Whole electrons as constraints: HCNH⁻ as the C–N bond stretches, (8e, 7o)

The model geometry is planar Cs, with these bond lengths in Å: C–N 1.30; C–H1 1.18; N–H2 1.05. Angles: H1–C–N 111°, H2–N–C 113°. Dihedral: H1–C–N–H2 0°. From there C–N is set to r = 1.3, 2.6, 3.2 and 4.2 Å, the pieces moving rigidly. At each point H is the Coulomb Hamiltonian of 8 electrons in the 7 active orbitals of a ¹A′ CASSCF/def2-SVP solution, with 4 inner orbitals (4 a′) kept full. This finite model is defined by its integrals in double precision, and its lower bounds say nothing about the continuum.

The active orbitals are rotated to diagonalize their Löwdin population on one side of the bond, A (C and H1), assigned to A if that exceeds ½, and made natural within each side. At 4.2 Å, A has orbitals 1, 2, 3, 4 and 5 of these (Cs labels):
1 (a′): on C; C 2s 85%, C 2p 11%
2 (a′): σ(C–H1); H1 1s 52%, C 2p 45%
3 (a″): C 2pπ
4 (a′): C 2p
5 (a′): σ*(C–H1); H1 1s 45%, C 2p 43%
6 (a′): N 2p
7 (a″): N 2pπ

E(r) is H's lowest singlet eigenvalue, in millihartree (mEh) from −93.357 hartree, and the stretching energy is E(4.2 Å) − E(1.3 Å). Do the density-matrix lower bounds share out fractions of an electron, and what does it buy to forbid that?

Energy bounds are rounded outwards (lower ones down, upper ones up). The gaps and percentages that follow come from the printed numbers.

⟨H⟩ is linear in the one- and two-electron density matrices (the moments), so its minimum under conditions that every state obeys is a lower bound, here certified in interval arithmetic. The minimizing moments are called the optimum. With annihilators a, occupations n = a†a and their total N, ⟨B†B⟩ ≥ 0 for any linear combination B of monomials aa (D), a†a† (Q) or a†a (G). For aaa (T1) or a†aa (T2), the three-electron terms cancel in ⟨B†B + BB†⟩ ≥ 0. The moments are spin-invariant, and obey the sum rules ⟨X(N − 8)⟩ = ⟨XS_z⟩ = 0 for X = 1 or a†a.

A count K, meaning a sum of occupations with integer coefficients, has integer eigenvalues, so ⟨(K − j)(K − j − 1)⟩ ≥ 0 for every whole j. This cut is linear in the moments. It says that if ⟨K⟩ has the fractional part f, then K's variance is at least f(1 − f), where G only asks for 0.

Full CI gives a numerically exact trial state Ψ, and a stretching energy of 205.129 mEh. Each lower bound below is followed by its gap to the trial energy, as a share of that. N_A counts the active electrons on A, and is listed by its mean and variance (rounded and uncertified). A ! marks a variance that no state could have.
r | E ≤ | N_A in Ψ | E ≥ by DQG | its N_A | E ≥ by DQG+T1+T2 | its N_A
1.3 Å | −0.293 | 5.593, 0.628 | −7.67 (3.6%) | 5.592, 0.610 | −0.514 (0.11%) | 5.593, 0.626
2.6 Å | 188.10 | 5.801, 0.185 | 164.6 (11%) | 5.699, 0.125 ! | 180.51 (3.7%) | 5.733, 0.134 !
3.2 Å | 202.500 | 5.952, 0.050 | 179.1 (11%) | 5.772, 0.037 ! | 190.43 (5.9%) | 5.790, 0.030 !
4.2 Å | 204.836 | 5.997, 0.003 | 178.6 (13%) | 5.768, 0.002 ! | 186.69 (8.8%) | 5.779, 0.001 !
So at 4.2 Å, DQG and DQG+T1+T2 share the charge between the sides as no state or mixture of states could.

At 4.2 Å, Ψ has the leading weights |2211011⟩ 0.978, |2011211⟩ 0.012, |1211111⟩ 0.0032, |2111111⟩ 0.0031 (digits are occupations), and the mean occupations 1.99, 1.97, 1.00, 1.00, 0.03, 1.00, 1.00. The DQG optimum has 1.97, 1.96, 0.90, 0.89, 0.04, 1.12, 1.11. A search over coefficients 0 and ±1 now adds, at first one at a time, cuts that are violated by over 0.001 (n with no arrow counts both spins). Each line describes the optimum under the cuts above it, only the first few are shown, and a sum marked ≈ was taken before rounding. From DQG, each line's cut is the best of up to six tried, except an opening one for N_A.

From DQG, where E ≥ 178.6:
K = N_A = n₁ + n₂ + n₃ + n₄ + n₅ has the mean 1.973 + 1.961 + 0.902 + 0.894 + 0.038 ≈ 5.768 and, from its terms' variances and covariances, the variance 0.050 + 0.072 + 0.094 + 0.099 + 0.073 + 2(0.018 − 0.020 − 0.020 − 0.025 − 0.007 − 0.010 − 0.070 − 0.078 + 0.010 + 0.011) ≈ 0.002, below 0.768×0.232 = 0.178 (in Ψ, 5.997 and 0.003). Imposing ⟨(K − 5)(K − 6)⟩ ≥ 0 gives E ≥ 200.12, with 82% of the gap closed.
K = n₃ + n₄ + n₆ + n₇ − n₂ − n₅ has the mean 2.0157 and the variance 0.0107, below 0.0157×0.9843 = 0.0155 (in Ψ, 1.9952 and 0.0071). Imposing ⟨(K − 2)(K − 3)⟩ ≥ 0 gains next to nothing.
K = n₂↑ + n₃↓ + n₅↓ − n₂↓ − n₅↑ has the mean 0.5035 and the variance 0.2458, below 0.5035×0.4965 = 0.2500 (in Ψ, 0.5000 and 0.2566). Imposing ⟨K(K − 1)⟩ ≥ 0 gains next to nothing.

From DQG+T1+T2, where E ≥ 186.69:
K = N_A = n₁ + n₂ + n₃ + n₄ + n₅ has the mean 5.779 and the variance 0.001, below 0.779×0.221 = 0.172 (in Ψ, 5.997 and 0.003). Imposing ⟨(K − 5)(K − 6)⟩ ≥ 0 gives E ≥ 204.737, with 99.5% of the gap closed.

At 2.6 Å, the orbitals are 1 [on C, a′], 2 [σ(C–H1), a′], 3 [C 2pπ, a″], 4 [C 2p, a′], 5 [σ*(C–H1), a′], 6 [N 2p, a′] and 7 [N 2pπ, a″], with the first 5 on A. Ψ has the leading weights |2211011⟩ 0.753, |2210021⟩ 0.178, |2201012⟩ 0.020, |2212001⟩ 0.010, and the mean occupations 1.99, 1.97, 0.98, 0.83, 0.03, 1.18, 1.02. The DQG optimum has 1.97, 1.96, 0.95, 0.78, 0.04, 1.22, 1.08.

From DQG, where E ≥ 164.6:
K = N_A = n₁ + n₂ + n₃ + n₄ + n₅ has the mean 1.966 + 1.958 + 0.954 + 0.782 + 0.039 ≈ 5.699 and, from its terms' variances and covariances, the variance 0.061 + 0.077 + 0.099 + 0.202 + 0.075 + 2(0.016 − 0.023 − 0.019 − 0.028 − 0.006 − 0.011 − 0.071 − 0.070 + 0.007 + 0.011) ≈ 0.125, below 0.699×0.301 = 0.210 (in Ψ, 5.801 and 0.185). Imposing ⟨(K − 5)(K − 6)⟩ ≥ 0 gives E ≥ 170.25, with 24% of the gap closed.
K = n₁↑ + n₂↑ + n₃↑ + n₄↑ + n₅↓ + n₆↑ + n₇↑ − n₁↓ − n₂↓ − n₄↓ − n₅↑ − n₆↓ − n₇↓ has the mean 0.4886 and the variance 0.2434, below 0.4886×0.5114 = 0.2499 (in Ψ, 0.4892 and 0.2694). Imposing ⟨K(K − 1)⟩ ≥ 0 gives E ≥ 170.30, with 24% of the gap closed so far.
K = n₁↑ + n₂↓ + n₅↓ has the mean 1.9836 and the variance 0.0122, below 0.9836×0.0164 = 0.0161 (in Ψ, 1.9947 and 0.0076). Imposing ⟨(K − 1)(K − 2)⟩ ≥ 0 gives E ≥ 170.59, with 25% of the gap closed so far.

From DQG+T1+T2, where E ≥ 180.51:
K = N_A = n₁ + n₂ + n₃ + n₄ + n₅ has the mean 5.733 and the variance 0.134, below 0.733×0.267 = 0.196 (in Ψ, 5.801 and 0.185). Imposing ⟨(K − 5)(K − 6)⟩ ≥ 0 gives E ≥ 182.97, with 32% of the gap closed.

The lower bounds after up to 20 such cuts each (at most 12 a round), with the share of each gap that the cut for N_A alone closes, and that all of them close (– if the search found none violated by over 0.001 at the start, or there was no gap):
r | DQG and cuts | N_A alone | all cuts | DQG+T1+T2 and cuts | N_A alone | all cuts
1.3 Å | −7.48 (3.5%) | – | 2.6% | −0.514 (0.11%) | – | –
2.6 Å | 170.63 (8.5%) | 24% (E ≥ 170.25) | 26% | 182.97 (2.5%) | 32% (E ≥ 182.97) | 32%
3.2 Å | 192.91 (4.7%) | 58% (E ≥ 192.67) | 59% | 200.945 (0.76%) | 87% (E ≥ 200.945) | 87%
4.2 Å | 200.39 (2.2%) | 82% (E ≥ 200.12) | 83% | 204.737 (0.048%) | 99.5% (E ≥ 204.737) | 99.5%

At 4.2 Å, DQG with cuts (20 s, the whole search included) is tighter than DQG+T1+T2 without (3.9 s). In this orbital space the stretching energy is at least 178.6 − (−0.293) = 178.893 mEh by DQG, and at least 204.737 − (−0.293) = 205.03 by DQG+T1+T2 and cuts.